Temple's bound with a proved gap for a 16-site piece of the square lattice in the Hubbard model

The sites, with one orbital each, lie on a square grid:

     1   2   3   4
 5   6       7   8   9  10
11  12  13  14  15      16

The 19 nearest-neighbour bonds are 1–2–3–4, 5–6, 7–8–9–10, 11–12–13–14–15, 1–6, 3–7, 4–8, 5–11, 6–12, 7–14, 8–15 and 10–16. The Hamiltonian is H = −t Σ hᵢⱼ + U Σ nᵢ↑nᵢ↓, where hᵢⱼ = Σσ (c†ᵢσ cⱼσ + h.c.) hops along a bond. Here t = 1 and U = 4, so energies are in units of t.

With three electrons and total spin 1/2, this finite lattice model has 1,360 multiplets, with energies E₀ ≤ E₁ ≤ …. We bound E₀ from both sides, using only products of the Hamiltonian with vectors.

Bounds are rounded outwards: lower ones (including Temple's ρ) down, and upper ones (the mean energies) up. Differences and percentages come from the printed numbers.

Temple's inequality says that a state with mean energy m and variance σ² gives E₀ ≥ m − σ²/(ρ − m), provided that m < ρ ≤ E₁. It follows from ⟨(H − E₀)(H − ρ)⟩ ≥ 0. A Ritz value for E₁ is an upper bound, so it can't serve as ρ. But the repulsion is positive, so no level Eⱼ falls as U grows, and at U = 0 all are known. The one-electron levels are ±2.6680, ±2.2647, ±1.6480, ±1.5165, ±1, ±0.7601, ±0.3993 and 0 (twice). Listing their occupations from the lowest up, the free doublets begin:

level | occupations | energy
E₀ | 21 | −7.6007
E₁ | 12 | −7.1974
E₂ | 201 | −6.9840
E₃ | 2001 | −6.8525
E₄–E₅ | 111 | −6.5807

The free E₁ gives ρ = −7.198, but at U = 4 the best trial state has m = −7.236159, which leaves little room. So start from E₂ ≥ −6.985 and raise U in steps, with the start and the steps planned from the numerical low spectrum up to the final U. Eⱼ ≥ x means that at most j levels lie below x, so finding i of them in a window under x leaves at most j − i below the window, there and at all larger U. Residuals verify each value to 10⁻⁴ (<0.01 s in all, without the planning).

U | known | eigenvalues found below that | conclusion
1.3 | E₂ ≥ −6.985 | −6.9931 | E₁ ≥ −6.994

So ρ = −6.994 is valid at U = 4. The trial states are Lanczos vectors grown from the free ground doublet, which has Σ⟨nᵢ↑nᵢ↓⟩ = 0.0009 + 2×0.0010 + 0.0136 + 0.0097 + 0.0043 + 0.0375 + 0.0568 + 0.0026 + 0.0001 + 0.0011 + 0.0057 + 0.0027 + 0.0142 + 0.0094 + 0.000002 ≈ 0.1606, and so m ≈ −7.6007 + 4×0.1606. The tridiagonal matrix begins with −6.96, 2.01, −0.75, −1.44, −0.98 on its diagonal and 1.47, 2.70, 2.63, 2.39 beside it. Lehmann's bound is Temple's for the vector of the same Krylov space that makes it highest. Widths are shares of the 0.278 that m gains in all.

Lanczos steps | m ≥ E₀ | σ² | ρ − m | Temple | width | Lehmann | width
0 | −6.958 | 2.16 | −0.036 | no bound | – | no bound | –
1 | −7.192 | 0.181 | 0.198 | −8.11 | 330% | −8.05 | 309%
2 | −7.2247 | 0.03814 | 0.2307 | −7.40 | 63% | −7.36 | 49%
3 | −7.233 | 0.0103 | 0.239 | −7.277 | 16% | −7.265 | 12%
4 | −7.235 | 0.00401 | 0.241 | −7.252 | 6.1% | −7.246 | 4.0%
6 | −7.23599 | 0.000634 | 0.24199 | −7.2387 | 0.97% | −7.2376 | 0.58%
8 | −7.236134 | 0.000108 | 0.242134 | −7.23659 | 0.16% | −7.23638 | 0.088%
10 | −7.236159 | 0.0000175 | 0.242159 | −7.236232 | 0.026% | −7.236202 | 0.015%

Taking E₀ ≈ −7.236159, after two steps the upper bound is off by 0.0115 and Temple's by 0.16. The inequality allows the admixed states to sit at ρ, 0.242 above E₀, while their typical excitation energy σ²/(m − E₀) is 0.03814/0.0115 ≈ 3.3. The numerical E₁ ≈ −6.778 in place of ρ would narrow Temple's last bracket by a factor of 1.89. Temple's last bound is −7.236232, and Lehmann's best gives −7.236202 ≤ E₀ ≤ −7.236159. This doublet is nondegenerate, with the next at least 0.242159 higher.